The two lowest ³P° levels of Li⁺, with all forces screened at κ = 0.15

Two electrons move in continuous space around a fixed nucleus of charge 3. In atomic units,
H = p₁²/2 + p₂²/2 − 3exp(−0.15r₁)/r₁ − 3exp(−0.15r₂)/r₂ + exp(−0.15r₁₂)/r₁₂.
The ³P° sector has L = 1, odd parity and antisymmetry in the positions of 1 and 2. Its continuum starts at E∞, the screened 1s energy of Li²⁺. Enclose its lowest levels E₁ ≤ E₂, relative to the binding energies Bₖ = E∞ − Eₖ, taking the bound on E₃ from a homotopy.

Bounds and the final ranges are rounded outwards (lower ends down, upper ends up), but Ritz values along the path to the nearest. Gaps, shortfalls and margins come from the printed numbers, unless stated otherwise.

The start. Dropping exp(−0.15r₁₂)/r₁₂ leaves H(0), two electrons in −3exp(−0.15r)/r. Counting nodes in interval arithmetic gives −4.06634786 ≤ E∞ ≤ −4.06634785. Every other orbital lies above −0.74, and twice that exceeds E∞, so below E∞ one electron stays in 1s. Screening raises a level by between 0 and 0.45:
orbital | Coulomb | screened ≥ | Coulomb + 0.45
2p | −1.12500 | −0.72667 | −0.67500
3p | −0.50000 | −0.16703 | −0.05000
4p | −0.28125 | −0.02339 | 0.16875
There is no 5p level below −0.001.
Adding E∞, the lowest ³P° levels of H(0) are at least −4.79302 (1s2p), −4.23338 (1s3p), −4.08974 (1s4p) and −4.06735 (all the rest).

The homotopy. H(t) = H(0) + t exp(−0.15r₁₂)/r₁₂ increases with t, so a lower bound on a level holds for all later t. Each step picks a t at which level j is still under the known bound ρ on level j + 1, and bounds level j by Temple's inequality, Eⱼ ≥ ⟨H⟩ − σ²/(ρ − ⟨H⟩), for a function of 120 terms with variance σ². It starts from H(0)'s level 4, and rounds each bound down:
t | known | ⟨H(t)⟩ | σ² | new
0.67 | E₄ ≥ −4.06735 | −4.068250 | 7.10e-7 | E₃ ≥ −4.06904
So the index falls from 4 to 3.

The lowest Ritz values along the path, in the homotopy's space of 120 terms, with – for those above E∞:
t | E₁ | E₂ | E₃
0 | −4.79301 | −4.23337 | −4.08973
0.25 | −4.66441 | −4.19267 | −4.07924
0.5 | −4.54556 | −4.15720 | −4.07169
0.75 | −4.43721 | −4.12714 | −4.06713
1 | −4.34027 | −4.10268 | –

Temple and Lehmann. Take the bound on E₃ as ρ = −4.06904. No level lies between E₂ and ρ, so (H − E₂)(H + 4.06904) ≥ 0. Any ψ with ⟨H⟩ < −4.06904 and variance σ² then gives E₂ ≥ ⟨H⟩ − σ²/(−4.06904 − ⟨H⟩). Temple's bound uses the second Rayleigh–Ritz function, and Lehmann's the function that maximizes the right-hand side, among
ψ = [w₂P(Ω) + w₁P(Ω − 2)] exp(−3r₁ − 0.87r₂) + w₂P(Ω − 2) exp(−4.5r₁ − 4.5r₂) − (1 ↔ 2),
where wⱼ = xⱼ + iyⱼ, and each P(n) is any polynomial of degree n in r₁, r₂, r₁₂ (absent for n < 0). The table gives the Ritz upper bound, that function's variance, the two lower bounds, and the gap from Lehmann to Ritz.
Ω | terms | Ritz | σ² | Temple | Lehmann | gap/B₂ | seconds
1 | 4 | −4.048 | 0.0316 | – | – | – | 0.08
2 | 12 | −4.088 | 0.0200 | −5.2 | −4.32 | 6.4 | 0.3
3 | 28 | −4.099 | 0.00591 | −4.30 | −4.128 | 0.80 | 0.5
4 | 55 | −4.1018 | 0.00242 | −4.176 | −4.1075 | 0.16 | 0.9
5 | 96 | −4.10249 | 7.46e-4 | −4.125 | −4.10333 | 0.023 | 2
6 | 154 | −4.10263 | 2.10e-4 | −4.1089 | −4.10280 | 0.0047 | 6
Up to Ω = 1 the Ritz value exceeds −4.06904, so no lower bound is given. Interval arithmetic certifies −4.10280 ≤ E₂ ≤ −4.10263, and the upper bound gives the scale B₂ ≈ 0.03628.

A certificate of 9 terms:
ψ = (1 − 0.51r₂ + 0.098r₁₂ + 0.13r₂² − 0.013r₁r₂ + 0.013r₁r₁₂ − 0.023r₁₂² − 0.029r₂³ + 0.0021r₂r₁₂²) w₂ exp(−3r₁ − 0.87r₂) − (1 ↔ 2)
has ⟨H⟩ ≈ −4.0991 and σ² ≈ 0.00182. Subtracting 0.00182/0.03006 gives E₂ ≥ −4.160, which is 1.6 B₂ short of the upper bound. Refitting without each term in turn, with unrounded coefficients, multiplies the shortfall by 3.0, 2.8, 1.8, 2.1, 1.1, 1.1, 1.5, 3.9, 1.2.

What mattered for E₂. With the space at Ω = 5 restricted in one way at a time, the unrounded bounds lie this far from the unrounded Ritz value at Ω = 6, in units of B₂:
restriction | terms | Ritz above | Lehmann below
full space | 96 | 0.0040 | 0.019
without exp(−4.5r₁ − 4.5r₂) | 76 | 0.0063 | 0.069
no r₁₂ in P | 41 | 0.0097 | 1.1
even powers of r₁₂ in P | 60 | 0.0051 | 0.62
P linear in r₁₂ | 68 | 0.0041 | 0.070
P quadratic in r₁₂ | 84 | 0.0040 | 0.021
only the factor w₂ | 76 | 0.0042 | 0.022

Level 1. The lower bound on E₂, rounded down, now serves as ρ = −4.103, with
ψ = [w₂P(Ω) + w₁P(Ω − 2)] exp(−3r₁ − 1.7r₂) + w₂P(Ω − 2) exp(−4.5r₁ − 4.5r₂) − (1 ↔ 2).
Ω | terms | Ritz | σ² | Temple | Lehmann | gap/B₁ | seconds
0 | 1 | −4.154 | 0.296 | −10.0 | −10.0 | 21 | 0.05
1 | 4 | −4.303 | 0.0779 | −4.70 | −4.50 | 0.72 | 0.07
2 | 12 | −4.335 | 0.0285 | −4.46 | −4.349 | 0.051 | 0.3
3 | 28 | −4.3395 | 0.00611 | −4.366 | −4.3414 | 0.0069 | 0.5
4 | 55 | −4.34019 | 9.09e-4 | −4.3441 | −4.34039 | 7.3e-4 | 0.9
5 | 96 | −4.340260 | 1.255e-4 | −4.34079 | −4.340286 | 9.5e-5 | 2
6 | 154 | −4.3402678 | 1.41e-5 | −4.340328 | −4.3402704 | 9.5e-6 | 5
At Ω = 2, by the unrounded values, Lehmann gives up about 0.0051 in ⟨H⟩ to cut σ² from 0.0285 to 0.00423. So −4.3402704 ≤ E₁ ≤ −4.3402678, and the upper bound gives the scale B₁ ≈ 0.2739.

A certificate of 8 terms:
ψ = (1 + 0.44r₂ + 0.21r₁₂ − 0.13r₁r₂ + 0.13r₁r₁₂ − 0.029r₁₂² + 0.13r₂³) w₂ exp(−3r₁ − 1.7r₂) + (0.011r₁₂) w₁ exp(−3r₁ − 1.7r₂) − (1 ↔ 2)
has ⟨H⟩ ≈ −4.33796 and σ² ≈ 0.00192. Subtracting 0.00192/0.23496 gives E₁ ≥ −4.3462, which is 0.022 B₁ short of the upper bound. Refitted without each term in turn, the shortfall grows by factors of 48, 11, 5.2, 2.4, 2.5, 1.8, 26, 1.0.

Uncertified moments of three trial functions for E₁, where a cusp is the mean logarithmic slope of ψ at contact:
function | Ritz, Ω = 2 | Lehmann, Ω = 2 | Ritz, Ω = 6
⟨r₁⟩ = ⟨r₂⟩ | 1.395 | 1.311 | 1.483
⟨r₁₂⟩ | 2.380 | 2.221 | 2.551
⟨1/r₁₂⟩ | 0.5094 | 0.5427 | 0.4887
cusp in r₁ (Kato's value: −3) | −3.010 | −3.000 | −3.000

What the starting level buys:
start at t = 0 | steps in t | E₃ ≥ | margin over E₂'s upper bound, in B₂
E₃ ≥ −4.08974 | none | −4.08974 | 0.36
E₄ ≥ −4.06735 | 0.67 | −4.06904 | 0.93

What follows. One unit of energy is about 27.211 eV, and the approximate values come from the lower ends. The last 2 columns show how far each lower bound falls short of the best upper one, divided by that level's scale.
k | Bₖ | ≈ Bₖ in eV | H(0) | Lehmann
1 | 0.2739199 to 0.2739226 | 7.45 | 1.7 | 9.5e-6
2 | 0.03628 to 0.03646 | 0.987 | 3.6 | 0.0047
Any third ³P° level is bound by at most 0.0027.